A ladder of bounds on the lowest ¹A₁′, ³E′ and ¹E′ levels of He₃⁴⁺ (equilateral triangle, R = 2 bohr)

Two electrons move in the continuum around fixed nuclei: He(1), He(2) and He(3) form an equilateral triangle of side R, where R = 2. In atomic units Ĥ = h₁ + h₂ + 1/r₁₂, with h = −∇²/2 − 2/r_He(1) − 2/r_He(2) − 2/r_He(3). Energies omit the nuclear repulsion, 3·4/2 = 6. The point group is D3h, with He(1) at (1.15, 0, 0), He(2) at (−0.58, 1.00, 0) and He(3) at (−0.58, −1.00, 0). In each of the sectors ¹A₁′ (totally symmetric), ³E′ (transforming like x) and ¹E′, the levels are E₀ ≤ E₁ ≤ …, with each multiplet counted once. Enclose E₀.

Bounds are rounded outwards (lower ones and ρ down, upper ones up). Percentage gaps come from the printed numbers.

The simplest bound unites the centres. With the hydrogen-like g_A = −∇²/2 − 6/r_A, h = (1/3)g_He(1) + (1/3)g_He(2) + (1/3)g_He(3), so dropping the repulsion and filling each g's shells gives at least −36 for singlets (1s²) and −22.5 for triplets (1s 2s). The states of h below −1.5 are counted by the eigenvalues above 1 of its Birman–Schwinger kernel. Expanding that in 1518 Sturmians, with a bound on the rest, shows that eigenvalue number 13 is at most 0.938, so there are only 12: 3×a₁′ + 3×e′ + a₂″ + e″. Gaussian orbitals |i⟩ approximate those, and a₂″ + 3×a₁′ + a₂′ + 3×e′ + e″ more allow for correlation. Bounds on their residuals prove h ≥ Σ eᵢ|i⟩⟨i| − 1.5(1 − P), where P projects on all 25. These are the main ones used below, with their radius about the centre of charge and their e:

orbital | √⟨r²⟩ | e
1a₁′ | 1.21 | −4.389
1e′ | 1.39 | −3.784
2a₁′ | 2.01 | −2.064
2e′ | 2.0 | −2.052
3a₁′ | 2.3 | −1.833
3e′ | 2.9 | −1.600

¹A₁′ has 6·7/2 (a₁′⊗a₁′) + 6·7/2 (e′⊗e′) + 2·3/2 (a₂″⊗a₂″) + 2·3/2 (e″⊗e″) + 1·2/2 (a₂′⊗a₂′) = 49 configurations. ³E′ has 6·6 (a₁′⊗e′) + 6·5/2 (e′⊗e′) + 6·1 (e′⊗a₂′) + 2·2 (a₂″⊗e″) + 2·1/2 (e″⊗e″) = 62 configurations. ¹E′ has 6·6 (a₁′⊗e′) + 6·7/2 (e′⊗e′) + 6·1 (e′⊗a₂′) + 2·2 (a₂″⊗e″) + 2·3/2 (e″⊗e″) = 70 configurations. Without repulsion a configuration has its bare energy, the sum of its e. A state with an electron outside P is only known to lie above −4.389 − 1.5 = −5.889, a ceiling on every bound from these orbitals. Bazley's projection restores part of the repulsion: by Cauchy–Schwarz, 1/r₁₂ is at least the operator that is (Q r₁₂ Q)⁻¹ on a set Q of configurations and 0 elsewhere, so that replacement lowers every level.

Alone in Q, a configuration is lifted by 1/⟨r₁₂⟩, which is less than its true ⟨1/r₁₂⟩, while the others stay at their bare energies. The lowest few are:

sector | configuration | bare | ⟨r₁₂⟩ | bare + 1/⟨r₁₂⟩ | ⟨1/r₁₂⟩
¹A₁′ | (1a₁′)² | −4.389 − 4.389 = −8.778 | 1.569 | −8.14 | 0.838
¹A₁′ | (1e′)² | −3.784 − 3.784 = −7.568 | 1.463 | −6.88 | 1.07
¹A₁′ | 1a₁′ 2a₁′ | −4.389 − 2.064 = −6.453 | 2.082 | −5.97 | 0.706
¹A₁′ | 1a₁′ 3a₁′ | −4.389 − 1.833 = −6.222 | 2.420 | −5.81 | 0.532
³E′ | 1a₁′ 1e′ | −4.389 − 3.784 = −8.173 | 2.042 | −7.68 | 0.541
³E′ | 1a₁′ 2e′ | −4.389 − 2.052 = −6.441 | 2.186 | −5.98 | 0.536
³E′ | 1a₁′ 3e′ | −4.389 − 1.600 = −5.989 | 2.944 | −5.65 | 0.404
³E′ | 1e′ 2a₁′ | −3.784 − 2.064 = −5.848 | 2.324 | −5.42 | 0.544
¹E′ | 1a₁′ 1e′ | −4.389 − 3.784 = −8.173 | 1.339 | −7.43 | 1.05
¹E′ | (1e′)² | −3.784 − 3.784 = −7.568 | 1.792 | −7.01 | 0.794
¹E′ | 1a₁′ 2e′ | −4.389 − 2.052 = −6.441 | 2.115 | −5.97 | 0.627
¹E′ | 1a₁′ 3e′ | −4.389 − 1.600 = −5.989 | 2.927 | −5.65 | 0.448

With Q made of all configurations of the lowest orbitals (8.8 s in all), each sector's first two levels are bounded as follows:

orbitals | size of Q in ¹A₁′ | E₀ ≥ | E₁ ≥ | size of Q in ³E′ | E₀ ≥ | E₁ ≥ | size of Q in ¹E′ | E₀ ≥ | E₁ ≥
1 | 1 | −8.141 | −7.568 | 0 | −8.173 | −6.441 | 0 | −8.173 | −7.568
3 | 2 | −8.109 | −6.757 | 1 | −7.684 | −6.441 | 2 | −7.446 | −6.857
4 | 3 | −8.107 | −6.756 | 1 | −7.684 | −6.441 | 2 | −7.446 | −6.857
5 | 5 | −8.092 | −6.747 | 2 | −7.671 | −6.441 | 3 | −7.445 | −6.851
8 | 10 | −8.089 | −6.721 | 7 | −7.667 | −5.989 | 9 | −7.436 | −6.829
12 | 14 | −8.086 | −6.707 | 13 | −7.663 | −5.977 | 17 | −7.424 | −6.815
16 | 26 | −8.075 | −6.692 | 23 | −7.657 | −5.967 | 27 | −7.423 | −6.804
25 | 49 | −8.065 | −6.632 | 62 | −7.648 | −5.948 | 70 | −7.396 | −6.750

For a normalized ψ of K symmetrized correlated Gaussians, λ = ⟨Ĥ⟩ is an upper bound and r = (Ĥ − λ)ψ is the residual. If λ < ρ ≤ E₁, then (Ĥ − E₀)(Ĥ − ρ) ≥ 0, which gives Temple's E₀ ≥ λ − ‖r‖²/(ρ − λ). Even with half its kinetic energy, h is certified to stay above −6.9. So with T the electrons' kinetic energy and any s > 0, Ĥ + c ≥ (T + s)/2 for c = 13.8 + s/2. Dividing the product by Ĥ + c discounts the residual's short wavelengths, and gives the weighted bound E₀ ≥ λ − μ(ρ + c)/(ρ − λ) for a certified μ ≥ 2⟨r|(T + s)⁻¹|r⟩. Both norms are rounded up far enough to cover the rounding of λ.

¹A₁′ has ρ = −6.632, s = 2 and c = 14.8:

K | λ | ‖r‖² | μ | Temple's bound | weighted bound | seconds
2 | −7.964 | 7.01 | 0.177 | −13.23 | −9.050 | 0.05
4 | −8.020 | 4.70 | 0.0662 | −11.41 | −8.410 | 0.1
8 | −8.0415 | 3.02 | 0.0169 | −10.19 | −8.1395 | 0.2
16 | −8.0472 | 1.30 | 0.00246 | −8.966 | −8.0614 | 0.6
32 | −8.04810 | 0.502 | 0.000275 | −8.403 | −8.04969 | 2.1
64 | −8.048203 | 0.223 | 2.26×10⁻⁵ | −8.206 | −8.048334 | 7.9
128 | −8.0482108 | 0.0708 | 2.44×10⁻⁶ | −8.0983 | −8.0482249 | 25

In the last row ρ − λ = 1.4162108, so the weighted bound subtracts 2.44×10⁻⁶·8.168/1.4162108 ≤ 0.0000141.

³E′ has ρ = −5.948, s = 2 and c = 14.8:

K | λ | ‖r‖² | μ | Temple's bound | weighted bound | seconds
4 | −7.602 | 5.79 | 0.0840 | −11.11 | −8.052 | 0.1
8 | −7.632 | 3.52 | 0.0218 | −9.73 | −7.747 | 0.3
16 | −7.6403 | 1.78 | 0.00427 | −8.70 | −7.6627 | 0.9
32 | −7.64193 | 0.889 | 0.000651 | −8.167 | −7.64534 | 2.0
64 | −7.642153 | 0.273 | 5.15×10⁻⁵ | −7.804 | −7.642423 | 7.7
128 | −7.6421704 | 0.130 | 5.87×10⁻⁶ | −7.7190 | −7.6422011 | 28
256 | −7.64217214 | 0.0630 | 9.84×10⁻⁷ | −7.6794 | −7.64217729 | 110

In the last row ρ − λ = 1.69417214, so the weighted bound subtracts 9.84×10⁻⁷·8.852/1.69417214 ≤ 0.00000515.

¹E′ has ρ = −6.75, s = 2 and c = 14.8:

K | λ | ‖r‖² | μ | Temple's bound | weighted bound | seconds
4 | −7.322 | 6.53 | 0.105 | −18.8 | −8.800 | 0.1
8 | −7.360 | 4.13 | 0.0288 | −14.14 | −7.741 | 0.2
16 | −7.3714 | 2.12 | 0.00741 | −10.79 | −7.4674 | 0.7
32 | −7.3741 | 0.855 | 0.000916 | −8.75 | −7.3860 | 2.0
64 | −7.37448 | 0.358 | 0.000104 | −7.948 | −7.37583 | 6.7
128 | −7.374515 | 0.148 | 1.01×10⁻⁵ | −7.612 | −7.374646 | 27
256 | −7.3745185 | 0.0703 | 1.61×10⁻⁶ | −7.488 | −7.3745393 | 110

In the last row ρ − λ = 0.6245185, so the weighted bound subtracts 1.61×10⁻⁶·8.05/0.6245185 ≤ 0.0000208.

Here are the lower bounds together. In brackets is each one's gap to the best upper bound, relative to the ionization energy (the ion's ground energy, from a separate trial function, less this level's upper bound: −4.389 + 8.048 = 3.659 for ¹A₁′, −4.389 + 7.642 = 3.253 for ³E′, −4.389 + 7.374 = 2.985 for ¹E′).

method | ¹A₁′ | ³E′ | ¹E′
united centres | −36 (764%) | −22.5 (457%) | −36 (959%)
bare | −8.778 (20%) | −8.173 (16%) | −8.173 (27%)
Bazley, one configuration | −8.141 (2.5%) | −7.684 (1.3%) | −7.568 (6.5%)
Bazley, 25 orbitals | −8.065 (0.46%) | −7.648 (0.18%) | −7.396 (0.72%)
Temple | −8.0983 (1.4%) | −7.6794 (1.1%) | −7.488 (3.8%)
weighted | −8.0482249 (0.00039%) | −7.64217729 (0.00016%) | −7.3745393 (0.00070%)
E₀ ∈ | [−8.0482249, −8.0482108] | [−7.64217729, −7.64217214] | [−7.3745393, −7.3745185]

³E′ − ¹A₁′ is in [0.40603351, 0.40605276], and the first row whose bound on ³E′ proves that order is "Bazley, one configuration". ¹E′ − ¹A₁′ is in [0.6736715, 0.6737064], and the first row whose bound on ¹E′ proves that order is "Bazley, one configuration". Adding 6 for the centres puts ¹A₁′ above −2.049, at least 1.951 above separated ground-state He⁺ + He⁺ + He²⁺ (−2 − 2 = −4). Adding 6 for the centres puts ³E′ above −1.643, at least 2.357 above separated ground-state He⁺ + He⁺ + He²⁺. The lowest triplet is ³E′, as the same methods give ³A₂′ ≥ −7.067, ³A₂″ ≥ −6.282, ³A₁′ ≥ −5.966 and at least −5.889 in every other sector. The last trial functions have these means, which are not bounds (Σ runs over the electrons, and equivalent centres are averaged):

state | kinetic energy | r₁₂ | 1/r₁₂ | Σ1/r_He(1)
¹A₁′ | 3.144 | 1.85 | 0.650 | 1.974
³E′ | 4.090 | 2.12 | 0.518 | 2.042
¹E′ | 4.269 | 1.94 | 0.623 | 2.044